The scattering length of the tail 1/r⁴ − 1/r⁵ outside a hard core in the s wave, bounded by its Born series

In the continuum in three dimensions, H = −∇² + g v(r) (ħ = 1, mass ½), with v(r) = 1/r⁴ − 1/r⁵ outside a hard core at r = 1, where the wavefunction vanishes. At zero energy and ℓ = 0 the radial function R approaches 1 − a/r. How tightly do N Born terms confine a at g = −15.1 and g = 30, and what changes with v divided by r²?

Bounds are rounded outwards (lower ones down, upper ones up), as is the limit on the eigenvalues x, but coefficients in formulas go to the nearest. Percentages, except shares of μ, come from the printed numbers.

Expand r R = Σ(−g)ⁿfₙ from the free solution f₀ = r − 1. Later orders are bounded and solve −fₙ₊₁″ = v fₙ with fₙ₊₁(1) = 0. Then a = 1 + m₀g − m₁g² + m₂g³ − …, with mₙ = fₙ₊₁(∞).

v f₀ = 1/r³ − 2/r⁴ + 1/r⁵
f₁ = 1/4 − 1/(2r) + 1/(3r²) − 1/(12r³)
m₀ = 1/4 = 0.25
v f₁ = 1/(4r⁴) − 3/(4r⁵) + 5/(6r⁶) − 5/(12r⁷) + 1/(12r⁸)
f₂ = 1/112 − 1/(24r²) + 1/(16r³) − 1/(24r⁴) + 1/(72r⁵) − 1/(504r⁶)
m₁ = 1/112 ≈ 0.008928571
v f₂ = 1/(112r⁴) − 1/(112r⁵) − 1/(24r⁶) + 5/(48r⁷) − 5/(48r⁸) + 1/(18r⁹) − 1/(63r¹⁰) + 1/(504r¹¹)
f₃ = 1/2240 − 1/(672r²) + 1/(1344r³) + 1/(480r⁴) − 1/(288r⁵) + 5/(2016r⁶) − 1/(1008r⁷) + 1/(4536r⁸) − 1/(45360r⁹)
m₂ = 1/2240 ≈ 0.0004464286
v f₃ = 1/(2240r⁴) − 1/(2240r⁵) − 1/(672r⁶) + 1/(448r⁷) + 3/(2240r⁸) − 1/(180r⁹) + 1/(168r¹⁰) − 1/(288r¹¹) + 11/(9072r¹²) − 11/(45360r¹³) + 1/(45360r¹⁴)
f₄ = 19/815360 − 1/(13440r²) + 1/(26880r³) + 1/(13440r⁴) − 1/(13440r⁵) − 1/(31360r⁶) + 1/(10080r⁷) − 1/(12096r⁸) + 1/(25920r⁹) − 1/(90720r¹⁰) + 1/(544320r¹¹) − 1/(7076160r¹²)
m₃ = 19/815360 ≈ 0.00002330259
m₄ = 1/815360, m₅ = 561/8675430400, m₆ = 93/27265638400

These are moments of a positive measure μ on the eigenvalues x of the Birman–Schwinger kernel K = √v (−∇²)⁻¹ √v, and a − 1 = ∫ g dμ/(1 + gx). Here Tr K = 1/12 ≈ 0.083333 and Tr K² = 1/336 ≈ 0.0029762, which exceeds each x², so 0 < x < 1/18.3. For g > −18.3, Jensen's inequality for dμ shows that 1 + (g/4)/(1 + g/28) is below a for repulsion and above it for attraction. For x dμ it gives a ≤ 1 + g/4 − (g²/112)/(1 + g/20). For (1 − 18.3x)dμ, whose mean is (m₁ − 18.3m₂)/(m₀ − 18.3m₁) = 17/1940, it gives a ≥ 1 + (47045g/456092)/(1 + 17g/1940) + (33489g/228046)/(1 + 10g/183). With m₀m₂ − m₁² = 1/31360, m₀m₃ − m₁m₂ = 3/1630720 and m₁m₃ − m₂² = 1/114150400, the two-point Gauss rule sharpens the first formula to 1 + (g/4 + g²/182)/(1 + 3g/52 + g²/3640). Decimals are shown rounded, while these formulas, the Born sums and the bounds use unrounded ones. The tables use such rules for N moments, fixing nodes at the ends of the range as needed (Radau, Lobatto), and gaps are relative to a − 1 as found by direct integration.

At g = −15.1 the sector has no bound state, since 15.1 < 18.3:
N | Born sum | lower | upper | gap
1 | −2.775 | −20.6 | −2.7 | 135%
2 | −4.811 | −14.5 | −7.1 | 56%
3 | −6.348 | −13.5 | −11.0 | 19%
4 | −7.559 | −13.07 | −12.17 | 6.8%
5 | −8.522 | −12.58 | −12.2830 | 2.2%
6 | −9.289 | −12.317 | −12.28947 | 0.21%
7 | −9.899 | −12.2909 | −12.2897292 | 0.0088%
Direct integration (uncertified) gives −12.2897369, so the four-term sum misses by 36% and the Gauss rule by 0.90%.

At g = 30 the series diverges, its radius being below m₀/m₁ ≈ 28.00:
N | Born sum | lower | upper | gap
1 | 8.500 | 3.84 | 8.50 | 111%
2 | 0.4643 | 4.62 | 5.46 | 20%
3 | 12.52 | 5.119 | 5.286 | 4.0%
4 | −6.357 | 5.178 | 5.219 | 0.98%
5 | 23.45 | 5.1843 | 5.19050 | 0.15%
6 | −23.70 | 5.189563 | 5.19011 | 0.013%
7 | 50.90 | 5.189586 | 5.1896208 | 0.00083%
Direct integration (uncertified) gives 5.1896181, so the upper bound has 72% of the slack at N = 4.

With v divided by r²:
v f₀ = 1/r⁵ − 2/r⁶ + 1/r⁷
f₁ = 1/60 − 1/(12r³) + 1/(10r⁴) − 1/(30r⁵)
m₀ = 1/60 ≈ 0.01666667
v f₁ = 1/(60r⁶) − 1/(60r⁷) − 1/(12r⁹) + 11/(60r¹⁰) − 2/(15r¹¹) + 1/(30r¹²)
f₂ = 131/831600 − 1/(1200r⁴) + 1/(1800r⁵) + 1/(672r⁷) − 11/(4320r⁸) + 1/(675r⁹) − 1/(3300r¹⁰)
m₁ = 131/831600 ≈ 0.0001575277
v f₂ = 131/(831600r⁶) − 131/(831600r⁷) − 1/(1200r¹⁰) + 1/(720r¹¹) − 1/(1800r¹²) + 1/(672r¹³) − 61/(15120r¹⁴) + 29/(7200r¹⁵) − 53/(29700r¹⁶) + 1/(3300r¹⁷)
f₃ = 1129/648648000 − 131/(16632000r⁴) + 131/(24948000r⁵) + 1/(86400r⁸) − 1/(64800r⁹) + 1/(198000r¹⁰) − 1/(88704r¹¹) + 61/(2358720r¹²) − 29/(1310400r¹³) + 53/(6237000r¹⁴) − 1/(792000r¹⁵)
m₂ = 1129/648648000 ≈ 1.740543×10⁻⁶
m₃ ≈ 1.963130×10⁻⁸
Now Tr K = 1/60 ≈ 0.016667 and Tr K² = 1/7425 ≈ 0.00013468, so 0 < x < 1/86. For g > −86, 1 + 0.00397958g/(1 + 2543g/1011660) + 0.0126871g/(1 + g/86) ≤ a ≤ 1 + g/60 − (131g²/831600)/(1 + 1129g/102180). At g = −15.1 that is 0.705161 ≤ a ≤ 0.705223, around the integrated 0.70519181, a gap of 0.021% instead of 19%. The Gauss rule 1 + (g/60 + 0.0000531040g²)/(1 + 0.0126379g + 0.0000150165g²) gives a ≤ 0.70519212. Numerically, the largest x is 1/88.27 instead of 1/18.96, and its share of μ 81% instead of 63%.